Is Seidl's plan optimal for four electrons with a softened Coulomb repulsion?

On a continuous line, the unit cells from x = 0 to 10 have constant densities ρ = A 0.1, B 0.2, C 0.2, D 0.2, E 0.2, F 0.3, G 0.4, H 0.6, J 0.9, K 0.9. Pairs at distance d repel with w = 1/√(d² + 20.25). V is the least mean repulsion of any plan, a joint distribution of the 4 positions with density ρ.

Bounds on V are rounded outwards (lower ones down, upper ones up), and percentages come from the printed numbers. Numbers after “at least” are rounded down, and those after “within” up, as is the constant κ.

With ∫xρ = 27.4 and ∫x²ρ ≈ 214.53, the mean d² of a pair is at most (2/3)(214.53 − 750.76/4) ≈ 17.9, which would need a fixed centre of mass. As w is falling and convex in d², V ≥ 0.971.

The running totals of ρ are 0.1, 0.3, 0.5, 0.7, 0.9, 1.2, 1.6, 2.2, 3.1, 4. Seidl's plan puts particles where they reach t, t + 1, t + 2 and t + 3, for t uniform in (0, 1), moving linearly through
t | positions | repulsion, at the unrounded positions
0 | 0, 5.33, 7.67, 8.89 | 0.942
0.1 | 1, 5.67, 7.83, 9 | 0.979
0.2 | 1.5, 6, 8, 9.11 | 0.998
0.3 | 2, 6.25, 8.11, 9.22 | 1.017
0.5 | 3, 6.75, 8.33, 9.44 | 1.057
0.6 | 3.5, 7, 8.44, 9.56 | 1.078
0.7 | 4, 7.17, 8.56, 9.67 | 1.098
0.9 | 5, 7.5, 8.78, 9.89 | 1.141
1 | 5.33, 7.67, 8.89, 10 | 1.153
Integrating over t gives V ≤ 1.057313. The plan would be optimal if w were convex in d, but w is concave below d ≈ 3.18. The tangent at d = 5.73 stays under w down to 0, and using it on that stretch makes w convex and gives V ≥ 1.022638. The two differ because neighbours come within 1.12.

A plan on cell centres becomes a continuous one, with the same distances, when all particles slide together across their cells. This one gives V ≤ 1.0571:
probability | cells | d | repulsion, rounded
0.1 | AGJJ | 6, 8, 8, 2, 2, 0 | 0.1333333 + 0.1089469 + 0.1089469 + 0.2030692 + 0.2030692 + 0.2222222 = 0.9795877
0.2 | BHHK | 6, 6, 8, 0, 2, 2 | 0.1333333 + 0.1333333 + 0.1089469 + 0.2222222 + 0.2030692 + 0.2030692 = 1.0039741
0.2 | CGJK | 4, 6, 7, 2, 3, 1 | 0.1660910 + 0.1333333 + 0.1201684 + 0.2030692 + 0.1849001 + 0.2169305 = 1.0244925
0.2 | DHJK | 4, 5, 6, 1, 2, 1 | 0.1660910 + 0.1486588 + 0.1333333 + 0.2169305 + 0.2030692 + 0.2169305 = 1.0850133
0.1 | EFJK | 1, 4, 5, 3, 4, 1 | 0.2169305 + 0.1660910 + 0.1486588 + 0.1849001 + 0.1660910 + 0.2169305 = 1.0996019
0.1 | EGJK | 2, 4, 5, 2, 3, 1 | 0.2030692 + 0.1660910 + 0.1486588 + 0.2030692 + 0.1849001 + 0.2169305 = 1.1227188
0.1 | FFJK | 0, 3, 4, 3, 4, 1 | 0.2222222 + 0.1849001 + 0.1660910 + 0.1849001 + 0.1660910 + 0.2169305 = 1.1411349

For a lower bound, take any plan and round each coordinate up or down at random, independently and without bias, to a mesh of spacing h. That adds a variance of h²/6 on average, so if w″ ≤ κ the repulsion rises by at most κh²/6 for each pair, or κh² in all. Here w″ peaks at d² = 30.375, and κ = 0.00223 suffices. Whatever the plan, each cell's weight goes equally to its ends, giving node occupations m. So for any potential u on the nodes, the rounded plan costs at least the mesh bound, Σmu + min(repulsion − Σu), minimized over all their configurations. For h = 1, with an optimal u rounded:
x = 0, 1, 2, 3, 4, 5, 6, 7, 8, 9, 10: m = 0.05, 0.15, 0.2, 0.2, 0.2, 0.25, 0.35, 0.5, 0.75, 0.9, 0.45; u = 0, 0.0359, 0.0758, 0.1198, 0.1692, 0.2185, 0.2508, 0.2675, 0.2712, 0.2473, 0.204
Rounded down, Σmu is 0.87227 and the minimum is 0.17720, with particles at 5, 5, 9 and 9.

Finer meshes, with upper bounds from sliding plans across cells of side h (the best of which stands for V in gap/V), give
h | nodes | mesh bound | κh², rounded up | V ≥ | V ≤ | gap/V | time
1 | 11 | 1.0494 | 0.0023 | 1.0471 | 1.0571 | 0.95% | 0.03 s
1/2 | 21 | 1.05235 | 0.00056 | 1.05179 | 1.05415 | 0.22% | 0.03 s
1/4 | 41 | 1.05305 | 0.00014 | 1.05291 | 1.05352 | 0.058% | 0.1 s
1/8 | 81 | 1.053240 | 0.000035 | 1.053205 | 1.053358 | 0.015% | 2 s
1/16 | 161 | 1.053291 | 0.000009 | 1.053282 | 1.053320 | 0.0036% | 11 s

In the finest mesh plan, particles can coincide, and the centre of mass has variance 0.19, against 0.49 in Seidl's. A particle's mean distance to its nearest neighbour, by its cell, is (uncertified)
cell | A | B | C | D | E | F | G | H | J | K
Seidl's plan | 5.00 | 4.48 | 4.00 | 3.48 | 2.83 | 2.25 | 1.72 | 1.28 | 1.12 | 1.11
mesh plan | 5.64 | 5.03 | 4.53 | 3.98 | 1.98 | 0.58 | 1.92 | 0.54 | 0.67 | 1.18

The best of these bounds are 1.053282 ≤ V ≤ 1.053320, so Seidl's plan is too high by at least 0.37%. Changing the range in w = 1/√(d² + s), and taking the better of the mesh h = 1/8 and the bounds from Seidl's plan:
s | V ≥ | V ≤ | Seidl's plan | which is
2.25 | 1.9027 | 1.9042 | 1.9042 | within 0.079%, but not proved optimal
6.25 | 1.512626 | 1.513192 | 1.515465 | too high by at least 0.15%
49 | 0.75419 | 0.75426 | 0.75741 | too high by at least 0.41%
182.25 | 0.42564 | 0.42566 | 0.42663 | too high by at least 0.22%